Moment bounds for ions of spin 1/2 and 3/2 joined by a ligand at 135°

The cluster has six orbitals and eight electrons, with model parameters in eV:
- ion A: orbital d₁ at ε = 0; U = 4
- ligand L: orbitals x and y at ε = −6; U = 4, J = 1.2
- ion B: orbitals d₁, d₂ and d₃ at ε = −4.8; U = 4, J = 0.8
Each atom has Σ εᵢnᵢ + U Σ nᵢ↑nᵢ↓, plus Kanamori's (U − 5J/2)nᵢnⱼ − 2J Sᵢ·Sⱼ + J(c†ᵢ↑c†ᵢ↓cⱼ↓cⱼ↑ + h.c.) for each pair of its orbitals. The hopping −t Σσ (c†ᵢσ cⱼσ + h.c.) has t = 0.74 for A(d₁)–L(x); t = −0.74 for B(d₁)–L(x); t = 0.31 for A(d₁)–L(y) and B(d₁)–L(y).

E(S) is this finite model's lowest energy with total spin S, measured from −21.6 eV, the rounded minimum without hopping. Do high-degree operators on single atoms or bilinears between atoms give the better lower bound?

Bounds are rounded outwards (lower ones down, upper ones up). Gaps and percentages come from the printed numbers, and those marked ≤ are rounded up.

Writing n(s) for n electrons with spin s, the interacting atoms have these lowest energies at and near their fillings:
- A: 0(0) at 0; 1(1/2) at 0; 2(0) at 4
- L: 2(0) at −9.2; 2(1) at −11.6; 3(1/2) at −12; 4(0) at −12
- B: 2(0) at −6.4; 2(1) at −8; 3(1/2) at −7.2; 3(3/2) at −9.6; 4(0) at −4; 4(1) at −5.6

Without hopping, a lowest state has 1(1/2) on A, 4(0) on L and 3(3/2) on B, at −12 − 9.6. With it, numerical eigenvectors give E(0) ≤ 1.8945, E(1) ≤ −0.31483 and E(2) ≤ −0.30448. For certified lower bounds we minimize ⟨H⟩ over symmetric moments that make ⟨X†Y⟩ positive semidefinite for X and Y in one list for the whole cluster, in a state annihilated by Σnᵢ − 8, by the total Sᶻ − S and S⁺, and by operators that lead to an impossible sector. The list always has 1, c, c† and the bilinears within each atom.

One route adds the bilinears between atoms, which gives the D, Q and G conditions. The other makes each interacting atom's density matrix positive, and adds the spin-½ parts of its cubic operators c†cc and quintic ones c†c†ccc, with adjoints, in which just one orbital, a hopping one, appears an odd number of times. For example, with L's orbitals numbered in order, the commutator of c₁↑ with that atom's energy is −6c₁↑ + 4n₁↓c₁↑ + 0.4n₂↑c₁↑ + 1.6n₂↓c₁↑ − 1.2S⁻₂c₁↓ + 1.2c†₁↓c₂↓c₂↑. Spin dressing adds Sᶻc↑ + S⁻c↓, with an ion's spin and another atom's hopping electron.

constraints | moments for each S | seconds | E(1) ≥ | E(2) ≥ | gap/|E(1)|
atomic density matrices | 165, 165 | 0.5 | −0.443 | −0.30475 | 41%
those + cubic | 315, 315 | 1.0 | −0.3221 | −0.30449 | 2.3%
those + cubic + quintic | 827, 827 | 5.6 | −0.3219 | −0.30449 | 2.2%
DQG | 278, 278 | 0.4 | −0.31484 | −0.30449 | ≤0.01%
DQG + atomic density matrices | 323, 323 | 1.0 | −0.31484 | −0.30449 | ≤0.01%
both routes | 923, 923 | 16 | −0.31484 | −0.30449 | ≤0.01%
both + spin dressing | 1227, 1227 | 27 | −0.31484 | −0.30449 | ≤0.01%

For the triplet, which hopping takes down to −0.315 eV, DQG ends within 0.01 meV, while the atomic route leaves 7.07 meV. The trial states put the quintet 10.35 meV above the triplet, and the table proves at least 10.34 meV. These are some uncertified optimal moments for S = 1, each rounded on its own, where a hop is Σσ (c†c + h.c.).

mean of | first row | with cubic | DQG | last row | trial state, symmetrized
electrons in A(d₁) | 1.000 | 1.032 | 1.036 | 1.036 | 1.036
electrons in L(x) | 1.896 | 1.932 | 1.937 | 1.937 | 1.937
electrons in L(y) | 1.995 | 1.990 | 1.990 | 1.990 | 1.990
electrons in B(d₁) | 1.000 | 1.046 | 1.037 | 1.037 | 1.037
electrons in B(d₂) | 1.055 | 1.000 | 1.000 | 1.000 | 1.000
spin squared on A | 0.750 | 0.724 | 0.722 | 0.722 | 0.722
spin squared on B | 3.548 | 3.667 | 3.683 | 3.683 | 3.683
hop A(d₁)–L(x) | 0.577 | 0.383 | 0.362 | 0.362 | 0.362
hop A(d₁)–L(y) | 0.068 | 0.136 | 0.132 | 0.132 | 0.132
hop L(x)–B(d₁) | −0.567 | −0.373 | −0.361 | −0.361 | −0.361
hop L(y)–B(d₁) | 0.064 | 0.132 | 0.132 | 0.132 | 0.132
spin product of A and B | −1.119 | −1.180 | −1.187 | −1.187 | −1.187

Scaling every hopping changes the comparison as follows, leaving out S = 2 (within 1 meV throughout).

S | factor | E(S) ≤ | with cubic | gap | DQG | gap
1 | 0.25 | −0.020086 | −0.020120 | 0.17% | −0.020087 | ≤0.01%
1 | 0.5 | −0.079999 | −0.08052 | 0.65% | −0.080000 | ≤0.01%
1 | 2 | −1.19296 | −1.2655 | 6.1% | −1.19298 | ≤0.01%
1 | 4 | −4.10477 | −4.389 | 6.9% | −4.10479 | ≤0.01%